Ground-state bootstrap of two coupled Kerr oscillators with one- and two-photon driving

Bosonic modes a and b have, with no cut-off on the number of quanta,
  H = a†²a² − 4a†a − 2(a† + a) + b†²b² − 3b†b + 2(b†² + b²) + (a†b + b†a).
Bound its lowest eigenvalue E₀ on both sides.

Bounds, including derived ones, are rounded outwards (lower ones down, upper ones up). Widths and growth factors come from the printed numbers.

Means are taken in a ground state, averaged over complex conjugation, so they are real. The equations of motion are
  [a, H] = 2a†a² − 4a + b − 2
  [b, H] = 2b†b² + a + 4b† − 3b
Stationarity, ⟨[O, H]⟩ = 0, gives
  O = a: 2⟨a†a²⟩ − 4⟨a⟩ + ⟨b⟩ − 2 = 0
  O = b: 2⟨b†b²⟩ + ⟨a⟩ + ⟨b⟩ = 0
  O = a²: 4⟨a†a³⟩ − 6⟨a²⟩ + 2⟨ab⟩ − 4⟨a⟩ = 0
  O = a†b: −2⟨a†b†a²⟩ + 2⟨b†²ab⟩ + ⟨a†a⟩ + 4⟨ab⟩ + ⟨b†a⟩ − ⟨b†b⟩ + 2⟨b⟩ = 0
  O = ab: 2⟨a†a²b⟩ + 2⟨b†ab²⟩ + ⟨a²⟩ − 7⟨ab⟩ + 4⟨b†a⟩ + ⟨b²⟩ − 2⟨b⟩ = 0
No operator lowers the ground energy, so ⟨O†[H, O]⟩ ≥ 0:
  O = a: −2⟨a†²a²⟩ + 4⟨a†a⟩ − ⟨b†a⟩ + 2⟨a⟩ ≥ 0
  O = a†: 2⟨a†²a²⟩ + ⟨b†a⟩ − 2⟨a⟩ − 4 ≥ 0
  O = b: −2⟨b†²b²⟩ − ⟨b†a⟩ − 4⟨b²⟩ + 3⟨b†b⟩ ≥ 0
  O = b†: 2⟨b†²b²⟩ + ⟨b†a⟩ + 4⟨b²⟩ + ⟨b†b⟩ − 3 ≥ 0
  O = a†a: −⟨b†a⟩ + 2⟨a⟩ ≥ 0
  O = a†b: 2⟨a†²b†a²b⟩ − 2⟨a†b†²ab²⟩ − ⟨a†b†a²⟩ − 4⟨a†ab²⟩ + 3⟨a†b†ab⟩ + ⟨b†²ab⟩ − 2⟨b†²b²⟩ − 2⟨b†ab⟩ − ⟨b†a⟩ − 4⟨b²⟩ − ⟨b†b⟩ ≥ 0

By themselves, squares O†O with O above degree 2 add nothing, since their leading terms can't cancel. They count in the rows that impose both ⟨O†O⟩ ≥ 0 and ⟨O†[H, O]⟩ ≥ 0. The table has the least and greatest ⟨H⟩ that the constraints allow, for all O up to a degree, from exactly checked semidefinite duals. The width between them is relative to 1.81, the best upper bound's gain over the best coherent state, whose energy is about −25.043.

constraints | free moments | lower | upper | width | seconds
squares only | 37 | −27.12 | none | — | 0.04
both, degree 2 | 51 | −27.12 | −14.18 | 7.1 | 0.1
both, degree 3 | 120 | −26.891 | −25.75 | 0.63 | 2
both, degree 4 | 228 | −26.85696 | −26.845 | 0.0066 | 24

A trial state with 30 oscillator states a mode gives E₀ ≤ −26.85652. With constraints left out at degree 3, each bound's distance from the opposite end of the best interval, [−26.85696, −26.85652], grows by the factor in brackets:

restriction | lower | upper
O above degree 2 only annihilates | −27.05 (×5.6) | −16.47 (×9.4)
O above degree 2 has at most one creation operator | −27.01 (×4.5) | −21.84 (×4.5)
no O above degree 2 mixes modes | −26.97 (×3.3) | −21.95 (×4.4)
⟨O†[H, O]⟩ ≥ 0 only to degree 2, stationarity kept | −26.96 (×3.0) | −23.55 (×3.0)
⟨O†O⟩ only to degree 2 | −27.07 (×6.2) | −22.95 (×3.5)

With ⟨H⟩ at most the trial state's energy, the constraints bound other means, beside uncertified values.

mean of | certified at degree 3 | an optimum with squares only
a†a | [3.190, 3.204] | 3.21
b†b | [3.904, 3.945] | 3.95
a†²a² | [8.031, 8.096] | 8.05
a† + a | [2.483, 2.511] | 2.51
a†² + a² | [0.40, 0.51] | 0.51
a†b + b†a | [−4.958, −4.891] | −4.95
a†b† + ab | [3.93, 4.08] | 3.92
a†b†ab | [12.31, 12.50] | 12.51

The best coherent state, rounded to a = 1.3 − 1.1i and b = −0.1 + 1.9i, gives E₀ ≤ −24.985. The ratio ⟨a†²a²⟩/⟨a†a⟩² is in [0.782, 0.796], so the number distribution is narrower than Poisson's.